Bottom of the lowest band, from local energies, in a hexagonal lattice with plane group p31m

A particle in the infinite continuum has H = −∇² + V, where

V = −1.5 C₁ − 0.4 C₂
C₁ = cos x + cos y + cos(x − y)
C₂ = sin(3x − 2y) + sin(3x − y) − sin(2x − 3y) − sin(2x + y) − sin(x − 3y) − sin(x + 2y)

The coordinates are the phases bᵢ·r of the cell's reciprocal basis, so ∇² = ∂x² + ∂x∂y + ∂y², with energies in units of ħ²b₁²/2m. Reciprocal vectors G = (h, j) have integer entries, and |G|² = h² + hj + j². Bound the least energy E₀, which is measured from V's mean.

Bounds are rounded outwards (lower ones down, upper ones up). Percentages come from the printed numbers.

Term by term V ≥ −(1.5×3 + 0.4×6) = −6.9, and subdividing the cell proves V ≥ v = −4.51. To improve on E₀ ≥ −4.51, write H = (∇ + ∇S)†·(∇ + ∇S) + ε, with S real and periodic. Here ε = V + ∇²S − |∇S|² is the local energy of exp(−S). The first term is nonnegative and annihilates exp(−S), so min ε ≤ E₀ ≤ max ε (Barta).

Build S from C₁ and C₂. Each symmetrized wave C below has −∇²C = tC, so its coefficient in ∇Cᵢ·∇Cⱼ is that in CᵢCⱼ times (tᵢ + tⱼ − t)/2.

wave | t | size at most
C₁ | 1 | 3
C₂ | 7 | 6
C₃ = cos(2x − y) + cos(x − 2y) + cos(x + y) | 3 | 3
C₄ = sin(2x − y) − sin(x − 2y) − sin(x + y) | 3 | 3
C₅ = cos 2x + cos 2y + cos(2x − 2y) | 4 | 3
C₆ = cos(3x − 2y) + cos(3x − y) + cos(2x − 3y) + cos(2x + y) + cos(x − 3y) + cos(x + 2y) | 7 | 6
C₇ = cos(4x − 2y) + cos(2x − 4y) + cos(2x + 2y) | 12 | 3
C₈ = sin(4x − 2y) − sin(2x − 4y) − sin(2x + 2y) | 12 | 3
C₉ = sin(4x − 3y) + sin(4x − y) − sin(3x − 4y) − sin(3x + y) − sin(x − 4y) − sin(x + 3y) | 13 | 6
C₁₀ = cos 4x + cos 4y + cos(4x − 4y) | 16 | 3
C₁₁ = cos(5x − 4y) + cos(5x − y) + cos(4x − 5y) + cos(4x + y) + cos(x − 5y) + cos(x + 4y) | 21 | 6
C₁₂ = cos 5x + cos 5y + cos(5x − 5y) | 25 | 3
C₁₃ = cos(6x − 3y) + cos(3x − 6y) + cos(3x + 3y) | 27 | 3
C₁₄ = cos(6x − 4y) + cos(6x − 2y) + cos(4x − 6y) + cos(4x + 2y) + cos(2x − 6y) + cos(2x + 4y) | 28 | 6

C₁² = 3/2 + C₁ + C₃ + (1/2) C₅, so |∇C₁|² = 3/2 + (1/2) C₁ − (1/2) C₃ − (1/2) C₅
C₁C₂ = C₄ + (1/2) C₂ + C₈ + (1/2) C₉, so ∇C₁·∇C₂ = (5/2) C₄ + (1/4) C₂ − 2 C₈ − (5/4) C₉
C₂² = 3 + C₁ − C₃ − C₆ − C₇ + C₁₀ + C₁₁ + C₁₂ − C₁₃ − (1/2) C₁₄, so |∇C₂|² = 21 + (13/2) C₁ − (11/2) C₃ − (7/2) C₆ − C₇ − C₁₀ − (7/2) C₁₁ − (11/2) C₁₂ + (13/2) C₁₃ + (7/2) C₁₄

For S = s₁C₁ + s₂C₂, ε has mean −1.5 s₁² − 21 s₂², and its terms include C₁ times −1.5 − s₁ − 0.5 s₁² − 6.5 s₂² and C₂ times −0.4 − 7 s₂ − 0.5 s₁s₂.

The coefficients −1.5 and −2/35 would make ∇²S cancel V. Tuned for a term-by-term estimate, S = −0.042 C₁ − 0.057 C₂ gives
ε = −0.070875 − 1.4800005 C₁ − 0.002197 C₂ + 0.0187515 C₃ − 0.01197 C₄ + 0.000882 C₅ + 0.0113715 C₆ + 0.003249 C₇ + 0.009576 C₈ + 0.005985 C₉ + 0.003249 C₁₀ + 0.0113715 C₁₁ + 0.0178695 C₁₂ − 0.0211185 C₁₃ − 0.0113715 C₁₄.
The waves add up to at most 4.954 in size, so E₀ ≥ −5.03, which is no better than v.

Tuned for the true minimum, S = −0.6 C₁ − 0.04 C₂ gives
ε = −0.5736 − 1.0904 C₁ − 0.132 C₂ + 0.1888 C₃ − 0.12 C₄ + 0.18 C₅ + 0.0056 C₆ + 0.0016 C₇ + 0.096 C₈ + 0.06 C₉ + 0.0016 C₁₀ + 0.0056 C₁₁ + 0.0088 C₁₂ − 0.0104 C₁₃ − 0.0056 C₁₄.
At (0, 3π/2), ε ≈ −2.77, and subdivision proves −2.82 ≤ ε ≤ 1.4 everywhere.

Since min ε is concave in S, it can be maximized numerically, and then proved by subdivision. The listed waves join S in order of their terms' sizes in the last ε above. The shortfall is measured from the upper end of −2.57547 ≤ E₀ ≤ −2.57546, which Ritz's method and a Schur complement give in 468 fully symmetric functions (the ground state is positive, so it has that symmetry).

waves in S | rounded coefficients of C₁, C₂ | E₀ ≥ | relative shortfall | time
C₁ and C₂ | −0.59, −0.039 | −2.82 | 9.5% | 44 ms
+ C₃, C₅ | −0.82, −0.038 | −2.75 | 6.8% | 88 ms
+ C₄, C₈, C₉ | −0.77, −0.045 | −2.657 | 3.2% | 0.1 s
+ C₆, C₇, C₁₀, C₁₁, C₁₂, C₁₃, C₁₄ | −1.1, −0.02 | −2.5825 | 0.27% | 1.3 s

Second-order perturbation theory gives −1.5²×(3/2)/1 − 0.4²×3/7 ≈ −3.444, which is provably too low, by about 34% of |E₀|.

Scale V by λ, and compare the first row's bound and relative shortfall with those of the Schur complement on the 7 functions of least t, which lowers λV among the rest to a floor proved afresh for each λ. Barta's bounds use the unrounded coefficients.

λ | E₀ at most | floor of λV | rounded coefficients in S | Barta | Schur
0.25 | −0.261658 | −1.13 | −0.28, −0.013 | −0.401 (53%) | −0.261688 (0.011%)
1 | −2.57546 | −4.51 | −0.59, −0.039 | −2.82 (9.5%) | −2.5820 (0.25%)
4 | −14.15 | −18.1 | −1.2, −0.11 | −14.45 (2.1%) | −14.93 (5.5%)
16 | −64.29 | −72.1 | −2.3, −0.30 | −65.00 (1.1%) | −79.2 (23%)

Barta's bound is the higher only at λ = 4 and 16.